Eight spin-polarized electrons on Haldane's sphere at 2l = 12 with V₁ and V₃ repulsion

N = 8 spin-polarized electrons share the 13 orbitals of one Landau level on a sphere, a finite shell with l = 6. That is one flux quantum below the value 2l = 2 N − 3 of the Moore–Read ν = 1/2 state. With n_m the number of pairs of angular momentum 2l − m (m odd), and Haldane's pseudopotentials V_m as coefficients,
H = n₁ + 0.75 n₃.
Bound the ground-state energy E.

After allowing for any numerical error, bounds are rounded outwards (lower ones down, upper ones up), and the certificate's constant down. Gaps come from the printed numbers.

The 6 numbers n_m ≥ 0 sum to 28. Spread evenly over the pair states they give 13.372, the mean energy of all 1,287 states. The occupations 1100001111110 of the L_z orbitals give E ≤ 12.008. An unrestricted determinant (70 ms) gives E ≤ 11.878. The best vector in 73 occupation states (20 ms) gives E ≤ 11.280. Gaps to the best upper bound are given as shares of the 2.092 gained below that mean.

Minimizing ⟨H⟩ over mean n_m, under conditions that every state obeys, bounds E from below. The rank-k density multipole has the square G_k = 8 + 2 Σ R_k(m) n_m ≥ 0, where the 6j symbol in R_k(m) = 13(−1)^m{6 6 12−m; 6 6 k} makes it a polynomial in x = (12 − m)(13 − m)/84 − 1: R₁ = x, R₂ = (84 x² + x − 28)/55. The five holes form h_m = n_m − (3/13) w_m ≥ 0 pairs in a channel of w_m states, so n₁ ≥ 69/13, n₃ ≥ 57/13, n₅ ≥ 45/13 and so on.
With G₁ alone, the minimum 5.894 has n₁ = 112/19 and n₅ = 420/19, where R₁ ≈ 0.571, −0.333 and G₁ = 0. Dually, with rounded multipliers, every V_m ≥ 0.3684 + 1.1053 R₁, and Σ R_k n_m ≥ −4, so E ≥ 28·0.3684 − 4·1.1053 ≥ 5.894.
With G₁ and G₂ alone, the minimum 7.595 has n₁ ≈ 7.60, n₅ ≈ 18.01 and n₁₁ ≈ 2.39, where R₂ ≈ 0, −0.345, 0.929 and G₁ = G₂ = 0. Dually, again with rounded multipliers, every V_m ≥ 0.4704 + 0.9267 R₁ + 0.4676 R₂, so E ≥ 28·0.4704 − 4·1.3943 ≥ 7.594.
With G₁, …, G₅ alone, the minimum 9.660 has n₁ ≈ 6.99, n₃ ≈ 3.57, n₅ ≈ 10.53, n₇ ≈ 5.57 and n₉ = 35/26, where R₅ ≈ −0.370, 0.263, −0.377, 0.211, 0.325 and G₁ = G₂ = G₄ = G₅ = 0.
With G₁, …, G₁₀ alone, the minimum 9.714 has n₁ ≈ 6.90, n₃ ≈ 3.76, n₅ ≈ 10.71, n₇ ≈ 4.90 and n₉ ≈ 1.74, where R₁₀ ≈ −0.001, −0.039, −0.276, −0.334, 0.429 and G₁ = G₂ = G₅ = G₁₀ = 0.
Each row gives the bound, and the multipole that its minimum violates most, both from unrounded n_m.
conditions | E ≥ | gap | worst multipole | time
G_k, k ≤ 1 | 5.894 | 257% | G₅ = −13 | <1 ms
G_k, k ≤ 2 | 7.595 | 176% | G₅ = −14 | <1 ms
G_k, k ≤ 3 | 7.595 | 176% | G₅ = −14 | <1 ms
G_k, k ≤ 4 | 7.595 | 176% | G₅ = −14 | <1 ms
G_k, k ≤ 5 | 9.660 | 77% | G₁₀ = −0.67 | <1 ms
G_k, k ≤ 6 | 9.660 | 77% | G₁₀ = −0.67 | <1 ms
G_k, k ≤ 8 | 9.660 | 77% | G₁₀ = −0.67 | <1 ms
G_k, k ≤ 10 | 9.714 | 75% | all ≥ 0 | 1 ms
all G_k, holes | 10.206 | 51% | all ≥ 0 | 2 ms

A rounded certificate for the full linear program subtracts
0.537 G₁ + 0.035 G₂ + 0.255 G₅ + 0.138 h₉ + 0.736 h₁₁
from H, leaving the constant −5.88354 and pair energies ≥ 0.57435. So E ≥ 28·0.57435 − 5.88354 ≥ 10.198. The best trial state's excess of 1.082 over that sits, by unrounded values, in G₅ (51%), h₉ (19%), h₁₁ (12%), G₂ (10%) and G₁ (7%), with the other 1% in smaller terms. The unrounded certificate, which isn't printed, proves the stronger 10.206.

For cubic O, O†O + OO† has no three-body part, so it constrains the n_m too. Its positivity for O = a†a†a† (T1: 13 blocks up to 2×2, 20 ms) gives 10.352 (gap 44%). Adding O = a†a†a (T2: 17 blocks up to 6×6, 60 ms) gives 10.847 (gap 21%). In all, 10.847 ≤ E ≤ 11.280, with the lower bound from the run with T2, whose own certificate isn't printed.

The mean n_m at each optimum, and the structure factor from all the unrounded n_m (uncertified):
m | x | spread evenly | linear program | + T1, T2 | best trial
1 | 0.57 | 8.26 | 6.44 | 6.77 | 7.05
3 | 0.07 | 6.82 | 5.02 | 5.44 | 5.63
5 | −0.33 | 5.38 | 10.24 | 8.53 | 7.88
7 | −0.64 | 3.95 | 3.99 | 4.19 | 3.44
9 | −0.86 | 2.51 | 1.62 | 2.35 | 3.12
11 | −0.98 | 1.08 | 0.69 | 0.73 | 0.87
G_k/8 for k = 1, …, 12, linear program: 0, 0, 1.30, 0.49, 0, 0.73, 0.98, 0.50, 0.04, 0.03, 0.35, 0.57.
+ T1, T2: 0.00, 0.22, 1.04, 0.44, 0.22, 0.60, 0.84, 0.48, 0.18, 0.20, 0.30, 0.49.
Best trial: 0.02, 0.38, 0.80, 0.51, 0.27, 0.46, 0.90, 0.41, 0.16, 0.38, 0.32, 0.41.

With the same H and other fluxes:
2l | E ≥ | E ≤
10 | 13.750 | 13.751
11 | 12.270 | 12.654
12 | 10.847 | 11.280
13 | 9.604 | 10.043
The cusp E(11) + E(13) − 2E(12) lies between −0.686 and 1.003, which leaves its sign open.